Seven quantum particles joined as a network of 14 bonds: bounds from springs

Seven distinguishable particles of mass 1 move in the two-dimensional continuum at zero total momentum. They are bonded along 14, 17, 23, 25, 26, 35, 36, 37, 45, 46, 47, 56, 57, 67, and H = Σpᵢ²/2mᵢ + Σ_bonds v(r), with ħ = 1. Bound the ground-state energy E for v = ln r and v = r.

Bounds are rounded outwards (lower ones down, upper ones up), and the constants in their formulas in the safe direction. Percentages come from the printed numbers.

If the kinetic energy is at least Σap², with each p conjugate to its bond, then E is at least the sum of the lowest levels e(a) of ap² + v. The naive split divides each particle's 1/2m equally among its bonds. Any springs kr²/2 on the bonds give a split that wastes nothing: if their ground state has ⟨r²⟩ = D on a bond, then a = kD²/2 and p = Σₗ⟨rₗ·r⟩pₗ/⟨r²⟩ (optimized Hall–Post). In the tables D, a and e are rounded down in turn, and sums count each bond of a row. For k = 1 the normal modes' z = ω² solve (z − 6)²(z² − 6z + 7)(z² − 10z + 23) = 0, and are 1.59, 3.59, 4.41, 6, 6, 6.41, so Σω = ΣD ≈ 12.69.
bonds | naive a | D | a
14 | 1/4 + 1/8 = 3/8 | 1.062746 | 0.564714
17 | 1/4 + 1/10 = 7/20 | 1.044828 | 0.545832
23 | 1/6 + 1/8 = 7/24 | 0.957254 | 0.458167
25, 26 | 1/6 + 1/10 = 4/15 | 0.931278 | 0.433639
35, 36 | 1/8 + 1/10 = 9/40 | 0.863321 | 0.372661
37 | 1/8 + 1/10 = 9/40 | 0.892512 | 0.398288
45, 46 | 1/8 + 1/10 = 9/40 | 0.892512 | 0.398288
47 | 1/8 + 1/10 = 9/40 | 0.863321 | 0.372661
56 | 1/10 + 1/10 = 1/5 | 0.816496 | 0.333332
57, 67 | 1/10 + 1/10 = 1/5 | 0.837061 | 0.350335

For v = ln r, scaling gives e(a) ≥ 0.526508 + (ln a)/2. The best springs obey k ∝ 1/D, solved by iteration (0.06 s) and rounded.
bond | naive e | e at k = 1 | tuned k | D | a | e
14 | 0.0360 | 0.2407 | 0.67 | 1.26007 | 0.53190 | 0.2108
17 | 0.0015 | 0.2237 | 0.68 | 1.23241 | 0.51640 | 0.1960
23 | −0.0896 | 0.1362 | 0.81 | 1.04048 | 0.43845 | 0.1142
25 (×2) | −0.1344 | 0.1087 | 0.84 | 1.00322 | 0.42270 | 0.0959
35 (×2) | −0.2194 | 0.0329 | 0.93 | 0.90388 | 0.37990 | 0.0425
37 | −0.2194 | 0.0662 | 0.9 | 0.93843 | 0.39629 | 0.0637
45 (×2) | −0.2194 | 0.0662 | 0.89 | 0.94511 | 0.39748 | 0.0652
47 | −0.2194 | 0.0329 | 0.91 | 0.92584 | 0.39001 | 0.0557
56 | −0.2783 | −0.0229 | 1 | 0.84289 | 0.35523 | 0.0090
57 (×2) | −0.2783 | 0.0020 | 0.97 | 0.86955 | 0.36671 | 0.0249
Summing over bonds gives E ≥ −2.4722 (naive), 1.0964 (k = 1) and 1.1064 (tuned k). Parabolas α + 1.41 kr²/2 that touch v lie above it, so envelope theory gives Σα + Σω ≤ −8.4129 + 11.7910 × √1.41, and E ≤ 5.5882. A Gaussian with variances sD has ⟨H⟩ ≤ 2.9478/s + 7 ln s + 0.60165, so E ≤ 1.5477 at s = 0.421. Write it as exp(−ρ²/4s). Any function of this hyperradius ρ sees at most −0.98260∇² + 14 ln ρ − 16.193 in 12 dimensions, the operator that reproduces those terms, so E ≤ 1.4528.
Thus 1.1064 ≤ E ≤ 1.4528. Relative to ⟨T⟩ = 7, the three splits fall short by 56%, 5.1% and 4.9%, and the envelope misses by 59%. Tuning the springs closes 3% of the gap left at k = 1.

For v = r, scaling gives e(a) ≥ 1.73721 a^(1/3). The best springs obey k ∝ 1/√D, solved by iteration (0.06 s) and rounded.
bond | naive e | e at k = 1 | tuned k | D | a | e
14 | 1.252 | 1.43591 | 0.85 | 1.137812 | 0.550211 | 1.42351
17 | 1.224 | 1.41972 | 0.86 | 1.115083 | 0.534666 | 1.40998
23 | 1.152 | 1.33924 | 0.91 | 0.992832 | 0.448500 | 1.32975
25 (×2) | 1.118 | 1.31490 | 0.93 | 0.961043 | 0.429475 | 1.31068
35 (×2) | 1.056 | 1.25013 | 0.97 | 0.880798 | 0.376265 | 1.25415
37 | 1.056 | 1.27815 | 0.95 | 0.912592 | 0.395591 | 1.27526
45 (×2) | 1.056 | 1.27815 | 0.95 | 0.914251 | 0.397031 | 1.27681
47 | 1.056 | 1.25013 | 0.97 | 0.887776 | 0.382250 | 1.26076
56 | 1.015 | 1.20451 | 1 | 0.827605 | 0.342465 | 1.21541
57 (×2) | 1.015 | 1.22465 | 0.99 | 0.850197 | 0.357803 | 1.23329
Summing over bonds gives E ≥ 15.245 (naive), 18.06332 (k = 1) and 18.06453 (tuned k). Parabolas α + 1.13 kr²/2 that touch v lie above it, so envelope theory gives Σα + Σω ≤ 6.576 + 12.303 × √1.13, and E ≤ 19.655. A Gaussian with variances sD has ⟨H⟩ ≤ 3.0756/s + 16.946 √s, so E ≤ 18.133 at s = 0.509. Functions of its hyperradius see at most −1.0252∇² + 4.9948 ρ in 12 dimensions, so E ≤ 18.117.
Thus 18.06453 ≤ E ≤ 18.117. Relative to the best upper bound, the three splits fall short by 16%, 0.30% and 0.29%, and the envelope misses by 8.5%. Tuning the springs closes 2% of the gap left at k = 1.